Three lower bounds compared for a Coulomb-plus-quadratic potential in two dimensions

(a) A particle in two dimensions has H = −∇² + V with V = r²/4 − 2/r (ħ²/2m = 1). E₀ is its lowest energy. Bound E₀ by a solvable potential, by a factorization and by Temple's inequality.
(b) E₀ is its lowest energy with angular momentum ℓ = 1. The rest is as in (a).
(c) E₀ is its lowest energy with angular momentum ℓ = 2. The rest is as in (a).

Bounds are rounded outwards (lower ones down, upper ones up), and energy variances are rounded up. Gaps, percentages and ratios of misses come from the rounded numbers as printed.

(a) The ground state has no node, so work among radial states. Here ∇²ψ = ψ″ + ψ′/r, with weight r.

The Coulomb potential V₀ = −101/(50r) has levels eₙ = −10201/(2500(2n + 1)²). Since
  r(V − V₀ − 1/12) = r³/4 − r/12 + 1/50 = (r − 1/3)²(r/4 + 1/6) + 1/675 ≥ 0
min–max gives E₀ ≥ −10201/2500 + 1/12 = −14989/3750.

For real W(r), integrating ‖ψ′ + Wψ‖² by parts gives H = A†A + U, with A = d/dr + W and U = V + div W − W², where div W = W′ + W/r (it is enough to treat ψ that vanish near r = 0). As A†A ≥ 0, E₀ ≥ inf U, and a number lies under U if the difference can be written with no negative term. With W = br + a, U = (1/4 − b²)r² − 2abr + 2b − a² + (a − 2)/r, and inf U is largest near a = 2.00 and b = 0.0607. For W = r/20 + 2,
  div W = 1/10 + 2/r and W² = r²/400 + r/5 + 4
  U = 99r²/400 − r/5 − 39/10
  U + 3901/990 = 99r²/400 − r/5 + 4/99 = (99/400)(r − 40/99)² ≥ 0
so E₀ ≥ −3901/990 > −3.9405.

Let E₁ be the next level in this sector. The Coulomb potential V₀ = −3/r has levels eₙ = −9/(2n + 1)². Since
  r(V − V₀ − 7/6) = r³/4 − 7r/6 + 1 = (r − 5/4)²(r/4 + 5/8) + r/192 + 3/128 ≥ 0
min–max gives E₁ ≥ −1 + 7/6 = 1/6. If E₁ ≥ ρ, then (H − E₀)(H − ρ) ≥ 0, so a state of mean energy η < ρ and variance σ² gives Temple's bounds η − σ²/(ρ − η) ≤ E₀ ≤ η.

For ψ = φ = e^(−2r), (H + 4)ψ = (r²/4)φ. Averaging over the normalized φ², ⟨rⁿ⁺¹⟩/⟨rⁿ⟩ = (n + 2)/4, so ⟨r²⟩ = 3/8 and ⟨r⁴⟩ = 15/32. Then
  (ψ, (H + 4)ψ) = ⟨r²/4⟩ = 3/32
  ‖(H + 4)ψ‖² = ⟨r⁴/16⟩ = 15/512
so η = −4 + 3/32 = −125/32 and σ² = 15/512 − (3/32)² = 21/1024. Thus E₀ ≥ −125/32 − (21/1024)/(1/6 + 125/32) = −24469/6256 > −3.9113.

So −3.9113 ≤ E₀ ≤ −3.9062, a gap of 0.12% of the kinetic energy (4.17). Numerically (uncertified) E₀ ≈ −3.91032. On the same scale the lower bounds −3.9971, −3.9405 and −3.9113 miss it by 2.1%, 0.72% and 0.024%, and the upper by 0.099%. Here Temple's inequality comes 0.03018/0.00098 ≈ 31 times closer than the factorization.

(b) Writing ψ = re^(iθ)f(r) makes f a radial function in 4 dimensions, with ∇²f = f″ + 3f′/r and weight r³.

The Coulomb potential V₀ = −3/r has levels eₙ = −9/(2n + 3)². Since
  r(V − V₀ − 7/6) = r³/4 − 7r/6 + 1 = (r − 5/4)²(r/4 + 5/8) + r/192 + 3/128 ≥ 0
min–max gives E₀ ≥ −1 + 7/6 = 1/6.

For real W(r), integrating ‖f′ + Wf‖² by parts gives H = A†A + U, with A = d/dr + W and U = V + div W − W², where div W = W′ + 3W/r (it is enough to treat f that vanish near r = 0). With W = br + a, U = (1/4 − b²)r² − 2abr + 4b − a² + (3a − 2)/r, and inf U is largest near a = 0.667 and b = 0.336. For W = r/3 + 2/3,
  div W = 4/3 + 2/r and W² = r²/9 + 4r/9 + 4/9
  U = 5r²/36 − 4r/9 + 8/9
  U − 8/15 = 5r²/36 − 4r/9 + 16/45 = (5/36)(r − 8/5)² ≥ 0
so E₀ ≥ 8/15 > 0.533.

The isotonic potential V₀ = r²/4 − 3/(4r²) has levels eₙ = (1/2)(4n + 3). Since
  r²(V − V₀ + 4/3) = 4r²/3 − 2r + 3/4 = (4/3)(r − 3/4)² ≥ 0
min–max gives E₁ ≥ 7/2 − 4/3 = 13/6.

For f = φ = e^(−7r/6), (H + 49/36)f = (r²/4 + 3/(2r))φ. Averaging over the normalized φ², ⟨rⁿ⁺¹⟩/⟨rⁿ⟩ = 3(n + 4)/7, so ⟨1/r²⟩ = 49/54, ⟨1/r⟩ = 7/9, ⟨r⟩ = 12/7, ⟨r²⟩ = 180/49 and ⟨r⁴⟩ = 9720/343. Then
  (f, (H + 49/36)f) = ⟨r²/4 + 3/(2r)⟩ = 45/49 + 7/6 = 613/294
  ‖(H + 49/36)f‖² = ⟨r⁴/16 + 3r/4 + 9/(4r²)⟩ = 1215/686 + 9/7 + 49/24 = 41971/8232
so η = −49/36 + 613/294 = 1277/1764 and σ² = 41971/8232 − (613/294)² < 0.752. Thus E₀ ≥ 1277/1764 − 0.752/(13/6 − 1277/1764) > 0.202.

So 0.533 ≤ E₀ ≤ 0.724, a gap of 13% of the kinetic energy (1.49). Numerically (uncertified) E₀ ≈ 0.5904. On the same scale the lower bounds 0.166, 0.533 and 0.202 miss it by 28%, 3.9% and 26%, and the upper by 9.0%. Here the factorization comes 0.3884/0.0574 ≈ 6.8 times closer than Temple's inequality.

(c) Writing ψ = r²e^(2iθ)f(r) makes f a radial function in 6 dimensions, with ∇²f = f″ + 5f′/r and weight r⁵.

The isotonic potential V₀ = r²/4 − 7/(4r²) has levels eₙ = (1/2)(4n + 5). Since
  r²(V − V₀ + 4/7) = 4r²/7 − 2r + 7/4 = (4/7)(r − 7/4)² ≥ 0
min–max gives E₀ ≥ 5/2 − 4/7 = 27/14.

For real W(r), integrating ‖f′ + Wf‖² by parts gives H = A†A + U, with A = d/dr + W and U = V + div W − W², where div W = W′ + 5W/r (it is enough to treat f that vanish near r = 0). With W = br + a, U = (1/4 − b²)r² − 2abr + 6b − a² + (5a − 2)/r, and inf U is largest near a = 0.400 and b = 0.419. For W = 5r/12 + 2/5,
  div W = 5/2 + 2/r and W² = 25r²/144 + r/3 + 4/25
  U = 11r²/144 − r/3 + 117/50
  U − 1087/550 = 11r²/144 − r/3 + 4/11 = (11/144)(r − 24/11)² ≥ 0
so E₀ ≥ 1087/550 > 1.976.

With the same comparison to V₀ = r²/4 − 7/(4r²), min–max gives E₁ ≥ 9/2 − 4/7 = 55/14 > 23/6.

For f = φ = e^(−7r/5), (H + 49/25)f = (r²/4 + 5/r)φ. Averaging over the normalized φ², ⟨rⁿ⁺¹⟩/⟨rⁿ⟩ = 5(n + 6)/14, so ⟨1/r²⟩ = 49/125, ⟨1/r⟩ = 14/25, ⟨r⟩ = 15/7, ⟨r²⟩ = 75/14 and ⟨r⁴⟩ = 16875/343. Then
  (f, (H + 49/25)f) = ⟨r²/4 + 5/r⟩ = 75/56 + 14/5 = 1159/280
  ‖(H + 49/25)f‖² = ⟨r⁴/16 + 5r/2 + 25/r²⟩ = 16875/5488 + 75/14 + 49/5 = 500287/27440
so η = −49/25 + 1159/280 = 3051/1400 and σ² = 500287/27440 − (1159/280)² < 1.1. Thus E₀ ≥ 3051/1400 − 1.1/(23/6 − 3051/1400) > 1.514.

So 1.976 ≤ E₀ ≤ 2.180, a gap of 11% of the kinetic energy (1.79). Numerically (uncertified) E₀ ≈ 2.0114. On the same scale the lower bounds 1.928, 1.976 and 1.514 miss it by 4.7%, 2.0% and 28%, and the upper by 9.4%. Here the factorization comes 0.0834/0.0354 ≈ 2.4 times closer than the solvable potential.